How low can the energy of CaCO₃ go?

50 nonrelativistic electrons move in the continuum among 5 fixed point nuclei: one of charge 20, three of charge 8 and one of charge 6. All Coulomb terms are included. E is the infimum of the ground-state energy, in hartrees, over all positions of the nuclei at which balls around them don't overlap, of radius 1.4 bohr for Ca, 1 bohr for O and 1 bohr for C. Bound it by hand.

Final and intermediate bounds are rounded outwards (lower ones down, upper ones up) unless marked ≈, with the constant K rounded down. Gaps come from the printed bounds.

1. The united atom. Drop every repulsion, and give a nucleus of charge Z the share Z/50 of the kinetic energy. The Hamiltonian becomes an average of bare atoms of charge 50, whose shells fill as 2, 8, 18, 22:
E ≥ −1250·(2 + 8/4 + 18/9 + 22/16) = −36875/4 ≥ −9219.

2. The nearest nucleus. The potential is linear in each nuclear charge, so at worst each is 0 or 20. By Baxter's inequality the whole potential energy is at least −Σ 41/dᵢ, where dᵢ is electron i's distance from the nearest nucleus. The kinetic energy at density ρ is at least K∫ρ^(5/3) (Lieb–Thirring), with K = 2.23 (Frank, Hundertmark, Jex and Nam), and Kρ^(5/3) − Wρ ≥ −cW₊^(5/2) with c = 0.4(0.6/K)^(3/2). Here c ≤ 0.0559. For W = 41/d − 41/0.23, ∫W₊^(5/2) ≤ 5·(5π²/4)·41^(5/2)·√0.23 ≤ 318500, so
E ≥ −0.0559·318500 − 50·41/0.23 ≥ −26718.

3. Neutral balls. By Lieb and Oxford, Σ 1/rᵢⱼ averages at least the Hartree energy D less 1.68∫ρ^(4/3). Since 1.68ρ^(4/3) ≤ 0.2ρ^(5/3) + 0.84²ρ/0.2, that costs 0.84²·50/0.2 = 176.4 and leaves K = 2.03, with c ≤ 0.0643. Replace D by its tangent at a set of spherical clouds, each of which screens one nucleus to W = Z(1 − r/R)²/r within a radius R that fits in its ball. By Newton's theorem the clouds' mutual energy cancels the nuclear repulsion. Each cloud's own energy is 2Z²/(3R), and ∫W^(5/2) = (2048π/693)Z^(5/2)√R.
Ca, with R = 0.63: 2·20²/(3·0.63) + 0.0643·(2048π/693)·20^(5/2)·√0.63 ≤ 1271
O, with R = 0.85: 2·8²/(3·0.85) + 0.0643·(2048π/693)·8^(5/2)·√0.85 ≤ 149.9
C, with R = 0.94: 2·6²/(3·0.94) + 0.0643·(2048π/693)·6^(5/2)·√0.94 ≤ 76.58
So E ≥ −1271 − 3·149.9 − 76.58 − 176.4 ≥ −1974.

4. Separate atoms as the trial state. For this bound, take the fillings 1s² 2p⁶ 2s² 3d¹⁰, 1s² 2p⁶ and 1s² 2p⁴, which needn't be the atom's own. Average over determinants and drop exchange. By Newton's theorem each pair repels by at most ⟨1/r⟩ of its later member, so each subshell sees a point charge Z* and can be hydrogenic. Within a nodeless one there is a further factor 1 − C(4n, 2n)/16ⁿ, at most 5/8 for 1s, 0.73 for 2p and 0.78 for 3d. Some combination of hydrogenic 1s and 2s is orthogonal to the 1s already chosen, and serves as 2s with energy at most −Z*²/8.
Ca 1s²: Z* = 20 − 5/16 = 19.6875, energy −2·19.6875²/2 ≤ −387.5
Ca 2p⁶: Z* = 20 − 2 − 2.5·0.73 = 16.175, energy −6·16.175²/8 ≤ −196.2
Ca 2s²: Z* = 20 − 8 − 0.5 = 11.5, energy −2·11.5²/8 ≤ −33.0
Ca 3d¹⁰: Z* = 20 − 10 − 4.5·0.78 = 6.49, energy −10·6.49²/18 ≤ −23.4
O 1s²: Z* = 8 − 5/16 = 7.6875, energy −2·7.6875²/2 ≤ −59.09
O 2p⁶: Z* = 8 − 2 − 2.5·0.73 = 4.175, energy −6·4.175²/8 ≤ −13.07
C 1s²: Z* = 6 − 5/16 = 5.6875, energy −2·5.6875²/2 ≤ −32.34
C 2p⁴: Z* = 6 − 2 − 1.5·0.73 = 2.905, energy −4·2.905²/8 ≤ −4.21
Adding the atoms, E ≤ −640.1 − 3·72.16 − 36.55 ≤ −893.

Result: −1974 ≤ E ≤ −893. Relative to the trial state's total binding, 893, the gaps are 932% (united atom), 2892% (Baxter and Lieb–Thirring) and 121% (neutral balls). Step 1 isn't extensive: for 3 copies of CaCO₃ the united atom gives −11250·(2 + 8/4 + 18/9 + 32/16 + 50/25 + 40/36) = −125000, below step 2's −80154.